A lower bound worked in full for HPS, (4e, 4o)

The model geometry is Cs, with these bond lengths in Å: P–S 1.93; P–H 1.45. Angle: H–P–S 102°. H is the Coulomb Hamiltonian of 4 electrons in the 4 natural orbitals of a ¹A′ CASSCF/cc-pVDZ solution, with 14 inner orbitals (12 a′, 2 a″) kept full.

Orbitals (Cs labels; main atomic weights):
1 (a′): σ(P–S); S 3p 57%, P 3p 39%
2 (a″): π(P–S); S 3p 59%, P 3p 40%
3 (a″): π*(P–S); P 3p 57%, S 3p 41%
4 (a′): σ*(P–S); P 3p 40%, S 3p 35%

With E_pq = Σ_σ a†_pσ a_qσ, and leaving out the constant energy of the nuclei and inner orbitals, H = Σ h_pq E_pq + ½ Σ (pq|rs)(E_pq E_rs − δ_qr E_ps). The integrals below, rounded to whole millihartrees (mEh), define this finite model, whose lower bounds say nothing about the continuum. Those not related to them by permutation symmetry are zero.
h₁₁ = −1771, h₂₂ = −1511, h₃₃ = −1292, h₄₄ = −1165, h₁₄ = −45, h₂₃ = 79
(11|11) = 479, (22|22) = 372, (33|33) = 374, (44|44) = 461, (11|22) = 380, (11|33) = 366, (11|44) = 455, (22|33) = 361, (22|44) = 380, (33|44) = 379
(12|12) = 27, (13|13) = 12, (14|14) = 102, (23|23) = 108, (24|24) = 21, (34|34) = 27
(11|14) = 13, (11|23) = −21, (12|13) = 1, (12|24) = 1, (12|34) = −23, (13|24) = −11, (13|34) = −4, (14|22) = 17, (14|23) = −82, (14|33) = −1, (14|44) = 2, (22|23) = −29, (23|33) = −5, (23|44) = −11, (24|34) = 1

Enclose its lowest singlet energy E by a trial state and a certificate short enough to check.

Energy bounds are rounded outwards (lower ones down, upper ones up), and floors on eigenvalues and the certificate's constant are rounded down. Gaps come from the printed energies.

The determinant Φ with occupations |2200⟩ has E₀ = 2h₁₁ + 2h₂₂ + (11|11) + (22|22) + 4(11|22) − 2(12|12) = −4247. These orthogonal functions have its spin:
E₃₂²Φ/2, with coupling to Φ (23|23) = 108, lies −2h₂₂ + 2h₃₃ − (22|22) + (33|33) − 4(11|22) + 4(11|33) + 2(12|12) − 2(13|13) = 414 above it
E₃₂E₄₁Φ, with squared norm 4 and coupling to Φ −2(13|24) + 4(14|23) = −306
E₄₁²Φ/2, with coupling to Φ (14|14) = 102
E₃₁²E₄₂²Φ/4, with coupling to Φ 0
On Φ and these, H − E₀ has the lower triangle [0; 108, 414; −306, −282, 3982; 102, 0, −282, 1206; 0, 102, −306, 108, 1630]. The coefficients 1, −0.21, 0.06, −0.07, 0.03 give E ≤ −4247 − 49.7562/1.0643 ≤ −4293.75. Full CI, which is numerically exact, gives E ≤ −4295.537, so the correlation energy E₀ − E is 48.537 mEh.

On 4 electrons, H is a sum over pairs of K = (h + h′)/3 + v, where h and h′ act on the pair's two electrons and v is their repulsion. A singlet has on average 3 singlet and 3 triplet pairs. Each costs at least K's lowest eigenvalue for its spin (the D condition). The normalized pair 11 has 2×(−1771)/3 + 479 = −701.7, and 12 has (−1771 − 1511)/3 + 380 ± 27. Here are K's blocks, as rounded lower triangles, each with a floor on its eigenvalues that was proved by exact elimination.
Singlet 11, 14, 22, 23, 33, 44: [−701.7; −2.8, −421.7; 27.0, 1.4, −635.3; 1.4, −34.0, −3.8, −465.3; 12.0, −5.7, 108.0, 30.2, −487.3; 102.0, −18.4, 21.0, 1.4, 27.0, −315.7] ≥ −734.3
Singlet 12, 13, 24, 34: [−687.0; 6.3, −643.0; 3.0, −105.0, −491.0; −93.0, −20.0, 16.3, −413.0] ≥ −716.5
Triplet 12, 13, 24, 34: [−741.0; 4.3, −667.0; −1.0, 59.0, −533.0; 71.0, 12.0, 14.3, −467.0] ≥ −758.5
Triplet 14, 23: [−625.7; −12.0, −681.3] ≥ −683.9
So E ≥ −3×734.3 − 3×758.5 = −4478.4, a gap of 377% of the correlation energy.

Holes give the Q condition. The full shell has the Fock elements F₁₁ = −1771 + 479 + 2×380 − 27 + 2×366 − 12 + 2×455 − 102 = 969, F₂₂ = −1511 + 372 + 2×380 − 27 + 2×361 − 108 + 2×380 − 21 = 947, F₃₃ = −1292 + 374 + 2×366 − 12 + 2×361 − 108 + 2×379 − 27 = 1147, F₄₄ = −1165 + 461 + 2×455 − 102 + 2×380 − 21 + 2×379 − 27 = 1574, F₁₄ = 5 and F₂₃ = −21, and the energy tr(h + F) = −1102. Its 4 holes have −F for h and the same repulsion, and form 3 singlet and 3 triplet pairs.
Singlet 11, 14, 22, 23, 33, 44: [−167.0; 16.0, −290.7; 27.0, 1.4, −259.3; 1.4, −34.0, −31.1, −229.0; 12.0, −5.7, 108.0, 2.8, −390.7; 102.0, 0.5, 21.0, 1.4, 27.0, −588.3] ≥ −614.3
Singlet 12, 13, 24, 34: [−231.7; −13.0, −327.3; 16.3, −105.0, −439.3; −93.0, −6.7, −3.0, −501.0] ≥ −530.9
Triplet 12, 13, 24, 34: [−285.7; −15.0, −351.3; −14.3, 59.0, −481.3; 71.0, −1.3, −5.0, −555.0] ≥ −572.7
Triplet 14, 23: [−494.7; −12.0, −445.0] ≥ −497.5
So E ≥ −1102 − 3×614.3 − 3×572.7 = −4663.0, a gap of 757%.

Subtracting squares first does better. Let γ_pq = ⟨E_pq⟩ and Γ_pq,rs = Σ_στ ⟨a†_pσ a†_qτ a_sτ a_rσ⟩ = Γ_qp,sr = Γ_rs,pq in a real state, so that ⟨H⟩ = Σ h_pq γ_pq + ½ Σ (pr|qs) Γ_pq,rs. ‖B‖² is ⟨B†B⟩ summed over any spin components, P†_pq = a†_p↑a†_q↓ + a†_q↑a†_p↓ (one term if p = q), T†_pq creates a normalized triplet pair, and σ_pq = a†_p σ a_q with Pauli's matrices.
s₁ = ‖E₂₃ − 0.66E₁₄ + 0.29E₃₂ − 0.17E₄₁‖² = 0.0289γ₁₁ + 0.0841γ₂₂ + γ₃₃ + 0.4356γ₄₄ + 0.4645Γ₁₄,₄₁ + 1.0841Γ₂₃,₃₂ + 0.2244Γ₁₁,₄₄ − 0.7228Γ₁₂,₄₃ − 1.4186Γ₁₃,₄₂ + 0.58Γ₂₂,₃₃
s₂ = ‖T†₁₄‖² = 3 − 1.5γ₁₁ − 1.5γ₄₄ + 0.5Γ₁₄,₁₄ − 0.5Γ₁₄,₄₁
s₃ = ‖E₁₂ − 0.52E₄₃‖² = γ₂₂ + 0.2704γ₃₃ + Γ₁₂,₂₁ + 0.2704Γ₃₄,₄₃ − 1.04Γ₁₃,₂₄
s₄ = ‖P†₁₁ + 0.22P†₂₂ + 0.1P†₄₄ + 0.07P†₃₃‖² = 1.0633 − γ₁₁ − 0.0484γ₂₂ − 0.0049γ₃₃ − 0.01γ₄₄ + 0.5Γ₁₁,₁₁ + 0.0242Γ₂₂,₂₂ + 0.00245Γ₃₃,₃₃ + 0.005Γ₄₄,₄₄ + 0.22Γ₁₁,₂₂ + 0.07Γ₁₁,₃₃ + 0.1Γ₁₁,₄₄ + 0.0154Γ₂₂,₃₃ + 0.022Γ₂₂,₄₄ + 0.007Γ₃₃,₄₄
s₅ = ‖E₁₄ − 0.12E₃₂ + 0.08E₄₁ − 0.07E₃₃‖² = 0.0064γ₁₁ + 0.0144γ₂₂ + 0.0049γ₃₃ + γ₄₄ + 0.0168γ₂₃ + 1.0064Γ₁₄,₄₁ + 0.0144Γ₂₃,₃₂ + 0.0049Γ₃₃,₃₃ + 0.16Γ₁₁,₄₄ − 0.24Γ₁₂,₄₃ − 0.0192Γ₁₃,₄₂ − 0.1512Γ₁₃,₄₃ + 0.0168Γ₂₃,₃₃
s₆ = ‖P†₂₂ − 0.61P†₂₃ + 0.14P†₃₃‖² = 1.7638 − 1.3721γ₂₂ − 0.3917γ₃₃ + 1.3908γ₂₃ + 0.5Γ₂₂,₂₂ + 0.3721Γ₂₃,₂₃ + 0.3721Γ₂₃,₃₂ + 0.0098Γ₃₃,₃₃ − 1.22Γ₂₂,₂₃ + 0.14Γ₂₂,₃₃ − 0.1708Γ₂₃,₃₃
s₇ = ‖E₁₃ − 0.8E₂₄ − 0.01E₁₂‖² = 0.0001γ₂₂ + γ₃₃ + 0.64γ₄₄ − 0.02γ₂₃ + 0.0001Γ₁₂,₂₁ + Γ₁₃,₃₁ + 0.64Γ₂₄,₄₂ − 0.02Γ₁₂,₃₁ + 0.016Γ₁₄,₂₂ − 1.6Γ₁₄,₃₂
s₈ = ‖σ₁₄ − 0.69σ₂₃ + 0.18σ₃₂ − 0.1σ₄₁‖² = 0.03γ₁₁ + 0.0972γ₂₂ + 1.4283γ₃₃ + 3γ₄₄ − 2.02Γ₁₄,₁₄ − 1.01Γ₁₄,₄₁ − 1.017Γ₂₃,₂₃ − 0.5085Γ₂₃,₃₂ + 0.6Γ₁₁,₄₄ − 0.996Γ₁₂,₃₄ − 0.498Γ₁₂,₄₃ + 2.832Γ₁₃,₂₄ + 1.416Γ₁₃,₄₂ + 0.7452Γ₂₂,₃₃
s₉ = ‖E₂₄ + 0.8E₁₃ + 0.14E₁₂‖² = 0.0196γ₂₂ + 0.64γ₃₃ + γ₄₄ + 0.224γ₂₃ + 0.0196Γ₁₂,₂₁ + 0.64Γ₁₃,₃₁ + Γ₂₄,₄₂ + 0.224Γ₁₂,₃₁ + 0.28Γ₁₄,₂₂ + 1.6Γ₁₄,₃₂
s₁₀ = ‖P†₂₂ − 0.24P†₁₁ + 0.21P†₃₃ + 0.04P†₄₄‖² = 1.1033 − 0.0576γ₁₁ − γ₂₂ − 0.0441γ₃₃ − 0.0016γ₄₄ + 0.0288Γ₁₁,₁₁ + 0.5Γ₂₂,₂₂ + 0.02205Γ₃₃,₃₃ + 0.0008Γ₄₄,₄₄ − 0.24Γ₁₁,₂₂ − 0.0504Γ₁₁,₃₃ − 0.0096Γ₁₁,₄₄ + 0.21Γ₂₂,₃₃ + 0.04Γ₂₂,₄₄ + 0.0084Γ₃₃,₄₄

In ⟨H⟩ − 131s₁ − 48.1s₂ − 66.1s₃ − 129s₄ − 217s₅ − 17s₆ − 46s₇ − 11s₈ − 11.5s₉ − 13s₁₀, these coefficients change:
constant: −3×48.1 − 1.0633×129 − 1.7638×17 − 1.1033×13 ≥ −325.8
γ₁₁: −1771 − 0.0289×131 + 1.5×48.1 + 129 − 0.0064×217 − 0.03×11 + 0.0576×13 ≈ −1574.61
γ₂₂: −1511 − 0.0841×131 − 66.1 + 0.0484×129 − 0.0144×217 + 1.3721×17 − 0.0001×46 − 0.0972×11 − 0.0196×11.5 + 13 ≈ −1549.97
γ₃₃: −1292 − 131 − 0.2704×66.1 + 0.0049×129 − 0.0049×217 + 0.3917×17 − 46 − 1.4283×11 − 0.64×11.5 + 0.0441×13 ≈ −1503.14
γ₄₄: −1165 − 0.4356×131 + 1.5×48.1 + 0.01×129 − 217 − 0.64×46 − 3×11 − 11.5 + 0.0016×13 ≈ −1439.54
γ₂₃: 158 − 0.0168×217 − 1.3908×17 + 0.02×46 − 0.224×11.5 ≈ 129.05
Γ₁₁,₁₁: 239.5 − 0.5×129 − 0.0288×13 ≈ 174.63
Γ₁₂,₂₁: 27 − 66.1 − 0.0001×46 − 0.0196×11.5 = −39.33
Γ₁₃,₃₁: 12 − 46 − 0.64×11.5 = −41.36
Γ₁₄,₁₄: 455 − 0.5×48.1 + 2.02×11 = 453.17
Γ₁₄,₄₁: 102 − 0.4645×131 + 0.5×48.1 − 1.0064×217 + 1.01×11 ≈ −142.08
Γ₂₂,₂₂: 186 − 0.0242×129 − 0.5×17 − 0.5×13 ≈ 167.88
Γ₂₃,₂₃: 361 − 0.3721×17 + 1.017×11 ≈ 365.86
Γ₂₃,₃₂: 108 − 1.0841×131 − 0.0144×217 − 0.3721×17 + 0.5085×11 ≈ −37.87
Γ₂₄,₄₂: 21 − 0.64×46 − 11.5 = −19.94
Γ₃₃,₃₃: 187 − 0.00245×129 − 0.0049×217 − 0.0098×17 − 0.02205×13 ≈ 185.17
Γ₃₄,₄₃: 27 − 0.2704×66.1 ≈ 9.13
Γ₄₄,₄₄: 230.5 − 0.005×129 − 0.0008×13 ≈ 229.84
Γ₁₁,₂₂: 27 − 0.22×129 + 0.24×13 = 1.74
Γ₁₁,₃₃: 12 − 0.07×129 + 0.0504×13 ≈ 3.63
Γ₁₁,₄₄: 102 − 0.2244×131 − 0.1×129 − 0.16×217 − 0.6×11 + 0.0096×13 ≈ 18.51
Γ₁₂,₃₁: 2 + 0.02×46 − 0.224×11.5 ≈ 0.34
Γ₁₂,₃₄: −22 + 0.996×11 ≈ −11.04
Γ₁₂,₄₃: −164 + 0.7228×131 + 0.24×217 + 0.498×11 ≈ −11.76
Γ₁₃,₂₄: −46 + 1.04×66.1 − 2.832×11 ≈ −8.41
Γ₁₃,₄₂: −164 + 1.4186×131 + 0.0192×217 − 1.416×11 ≈ 10.43
Γ₁₃,₄₃: −2 + 0.1512×217 ≈ 30.81
Γ₁₄,₂₂: 2 − 0.016×46 − 0.28×11.5 ≈ −1.96
Γ₁₄,₃₂: −22 + 1.6×46 − 1.6×11.5 = 33.2
Γ₂₂,₂₃: −58 + 1.22×17 = −37.26
Γ₂₂,₃₃: 108 − 0.58×131 − 0.0154×129 − 0.14×17 − 0.7452×11 − 0.21×13 ≈ 16.73
Γ₂₂,₄₄: 21 − 0.022×129 − 0.04×13 ≈ 17.64
Γ₂₃,₃₃: −10 − 0.0168×217 + 0.1708×17 ≈ −10.74
Γ₃₃,₄₄: 27 − 0.007×129 − 0.0084×13 ≈ 25.99
Sharing each, unrounded, among its equal moments gives new integrals, and a new K.
Singlet 11, 14, 22, 23, 33, 44: [−700.49; −2.83, −693.62; 1.74, −1.38, −697.56; 1.41, −6.40, 4.07, −689.72; 3.63, −5.66, 16.73, 22.82, −631.76; 18.51, −18.38, 17.64, 1.41, 25.99, −500.01] ≥ −702.39
Singlet 12, 13, 24, 34: [−700.86; 0.68, −701.28; 3.00, 1.01, −636.44; −11.40, −3.59, 11.51, −592.77] ≥ −702.37
Triplet 12, 13, 24, 34: [−622.20; 0.34, −618.56; −1.00, −9.42, −596.56; 0.36, −4.41, 9.51, −611.02] ≥ −622.33
Triplet 14, 23: [−409.47; −39.60, −613.97] ≥ −621.38
So E ≥ −325.8 − 3×702.39 − 3×622.33 = −4299.96, a gap of 9.1%, and with the short trial state −4299.96 ≤ E ≤ −4293.75.

What each square buys, with the weights optimized afresh each time:
square | E ≥ with those up to it | E ≥ with all but it
s₁ | −4417.9 | −4402.1
s₂ | −4377.4 | −4335.3
s₃ | −4367.8 | −4353.6
s₄ | −4331.3 | −4348.2
s₅ | −4322.7 | −4322.8
s₆ | −4314.8 | −4313.2
s₇ | −4305.8 | −4311.0
s₈ | −4302.6 | −4302.8
s₉ | −4301.9 | −4302.2
s₁₀ | −4299.7 | −4301.9

A semidefinite program over all squares of aa, a†a† and a†a (DQG) certifies −4296.901 (a gap of 2.8%, in 0.02 s). Adding T1 and T2′, the sums of two squares of cubic operators whose three-electron terms cancel, gives −4295.574 (a gap of 0.076%, in 0.04 s).